Sums of squares for a spin-½ chain of period two with YY, X and Z terms

Each cell n ∈ ℤ has two spins ½, with Pauli matrices (Xₙ, Yₙ, Zₙ) and (X′ₙ, Y′ₙ, Z′ₙ), and

H = Σₙ [−Y′ₙYₙ₊₁ − 0.5 YₙY′ₙ − 0.25 X′ₙ + Zₙ].

Bound the ground-state energy per cell, e, by writing H as a constant plus squares.

Bounds are rounded outwards (lower ones down, upper ones up). Gaps come from the printed numbers, unless stated otherwise.

Term by term, e ≥ −2.75. Anticommuting terms do better: (−Y′₁Y₂ + Z₂)² = 2 and (−0.5Y₁Y′₁ − 0.25X′₁)² = 0.3125, so e ≥ −√2 − √0.3125 ≥ −1.974.

A square A†A has a nonnegative mean, and a Pauli string's lies in [−1, 1]. Write ≃ for equality once summed over translates.
A = 2 + 2Z₂ − Y′₁Y₂ + iX₂Y′₂ has A†A = 10 + 8Z₂ − 4Y′₁Y₂ − 4Y₂Y′₂ − 2Y′₁Z₂Y′₂ ≃ 10 + 8Z₁ − 4Y₁Y′₁ − 4Y′₁Y₂ − 2Y′₁Z₂Y′₂.
B = 5 − 2X′₁ − 4Y′₁Y₂ + 2Y′₁Z₂Y′₂ has B†B = 49 − 20X′₁ − 40Y′₁Y₂ + 20Y′₁Z₂Y′₂.
The summand of H is then ≃ 0.125 A†A + 0.0125 B†B − 1.8625, so e ≥ −1.8625.

Matrix-product states of bond dimension χ give e ≤ −1.8276 (χ = 2) and −1.8349 (χ = 4 to 32). From its unrounded means, the best has ⟨A†A⟩ = 0.0545 and ⟨B†B⟩ = 1.658. With their weights these contribute 0.0068 + 0.0207 = 0.0275, which up to rounding is its excess over −1.8625. The best product state found has −1.82764, which puts the correlation energy at about 0.00726. Gaps to −1.8349 below are fractions of that.

A semidefinite program finds the best squares built from all strings, of limited length, in a window of sites (ordered 1, 1′, 2, …), with leftover terms of H bounded by their size:

most factors | most sites spanned | window | strings | e ≥ | gap | time
1 | 1 | 4 | 13 | −1.876 | 566% | 0.01 s
1 | 1 | 12 | 37 | −1.861 | 360% | 0.02 s
2 | 2 | 4 | 40 | −1.853 | 249% | 0.02 s
2 | 2 | 10 | 112 | −1.8398 | 67% | 0.1 s
2 | 3 | 6 | 100 | −1.8396 | 65% | 0.09 s
3 | 3 | 4 | 112 | −1.853 | 249% | 0.05 s
3 | 3 | 6 | 208 | −1.8395 | 63% | 0.5 s
2 | 3 | 10 | 184 | −1.8364 | 21% | 0.9 s
3 | 4 | 6 | 397 | −1.8395 | 63% | 2 s

So −1.8364 ≤ e ≤ −1.8349. The lower bound comes from the row (2, 3, 10), by a separate certificate that is not printed. The row (2, 3, 6) falls from −1.8396 to −1.8399 when the squares may not use Zₙ anywhere and −1.8397 without YₙY′ₙ. Dropping Y′ₙY′ₙ₊₁, the identity, Y′ₙXₙ₊₁, Y′ₙYₙ₊₁, YₙYₙ₊₁ or Z′ₙXₙ₊₁ alone widens its unrounded gap by under 2%. Other strings, which it uses no more than these, were not tested.

uncertified mean | best row's optimum | trial state
Y′ₙYₙ₊₁ | 0.798 | 0.801
YₙY′ₙ | 0.776 | 0.783
X′ₙ | 0.279 | 0.259
Zₙ | −0.580 | −0.577
Y′ₙZₙ₊₁Y′ₙ₊₁ | −0.498 | −0.505